Bounds on the magnetization curve of the spin-1 Heisenberg antiferromagnet on the hyperhoneycomb lattice, J = (1, 1)

Spins 1 sit on the infinite hyperhoneycomb lattice (the three-coordinated net (10,3)-b). Its 3D cell has four sites (A1 to A4), and A2(0,1,0) is A2 shifted by (0,1,0) cells. Each cell's six bonds form two symmetry classes:
class 1, J₁ = 1: A1–A4, A2–A3 (making dimers)
class 2, J₂ = 1: A1–A2, A1–A2(0,1,0), A3–A4(0,0,−1), A3–A4(1,0,−1) (making chains)
H = Σ J Sᵢ·Sⱼ − h Σ Sᶻᵢ counts each bond once, with ħ = 1. Bound the ground-state energy per site e at every h ≥ 0, and the field h* at which all spins become polarized.

Decimal bounds and ranges are rounded outwards (lower ends down, upper ends up). Gaps come from the rounded bounds.

Let c₁, c₂ be the mean of ⟨S·S⟩ over each class, and m that of ⟨Sᶻ⟩. Then e = (1/2)c₁ + c₂ − hm. A piece with total spin T has Tᶻ ≤ T, so any rising line under its levels, plotted against T, is an operator inequality in Tᶻ. Averaged over the piece's symmetry copies, it holds for these means in any state. S₁, S₂, … are a piece's spins as listed, and a sum of spins shares its letter with its quantum number.

The bond A1–A4 has levels −2, −1, 1 at T = 0, 1, 2, so c₁ ≥ max[−2, 2m − 2, 4m − 3].
The bond A1–A2 likewise gives c₂ ≥ max[−2, 2m − 2, 4m − 3].
(a) On the three-arm star {A1, A2, A4, A2(0,1,0)}, K = S₂+S₃+S₄ and T = S₁+K give S₁·K = (1/2)T(T+1) − (1/2)K(K+1) − 1. Its lowest level for each T is −2, −3, −4, −1, 3 at T = 0, 1, 2, 3, 4, and Tᶻ averages to 4m. So
  c₁ + 2c₂ ≥ max[−4, 12m − 10, 16m − 13].

Minimizing e under these, with c₁ ≤ 1, c₂ ≤ 1 and |m| ≤ 1, gives a broken line:
h | optimal c₁, c₂ | optimal m | e ≥
0 to 3 | −4/3, −4/3 | 1/3 | −2 − (1/3)h
3 to 6 | −1, −1 | 1/2 | −3/2 − (1/2)h
above 6 | 1, 1 | 1 | 3/2 − h
As e is concave in h, and its slope is at least −1, only the corners need proof, each by a positive combination of the inequalities:
  h = 0: e = (1/2)(c₁ + 2c₂) ≥ −2
  h = 3: e = (1/2)(c₁ − 2m) + (c₂ − 2m) ≥ −1 − 2 = −3
  h = 6: e = (1/2)(c₁ − 4m) + (c₂ − 4m) ≥ −3/2 − 3 = −9/2

Trial states give upper bounds. In the cone state the spins have azimuth 0° at A1, 180° at A2, 0° at A3, 180° at A4 in every cell, and one polar angle θ. So e ≤ −(3/2) sin²θ + (3/2) cos²θ − h cos θ, which is least at cos θ = (1/6)h, up to 1.
State 1 has A1 and A3 down and the rest up: c₁ = −1, c₂ = −1 and m = 0, so e ≤ −3/2.
State 2 has all spins up: c₁ = 1, c₂ = 1 and m = 1, so e ≤ 3/2 − h.

The pieces are added one at a time below. Gaps are relative to 1.500, the size of the trial energy at h = 0. The last column is what the inequalities allow once e is at most the trial energy, before that is rounded.
h | e ≥ from bonds | with (a) | e ≤ | gap | m over its saturated value
0 | −3.000 | −2.000 | −1.500 (state 1) | 33% | ≤ 0.50
1 | −3.000 | −2.334 | −1.583 (cone) | 50% | ≤ 0.59
2 | −3.000 | −2.667 | −1.833 (cone) | 56% | ≤ 0.67
3 | −3.000 | −3.000 | −2.250 (cone) | 50% | 0.08 to 0.75
4 | −3.500 | −3.500 | −2.833 (cone) | 44% | 0.20 to 0.84
5 | −4.000 | −4.000 | −3.583 (cone) | 28% | 0.31 to 0.92

Above h = 6 the lower bound equals the polarized state's energy, so h* ≤ 6. The cone is lower than that state up to h = 6. So h* = 6 exactly.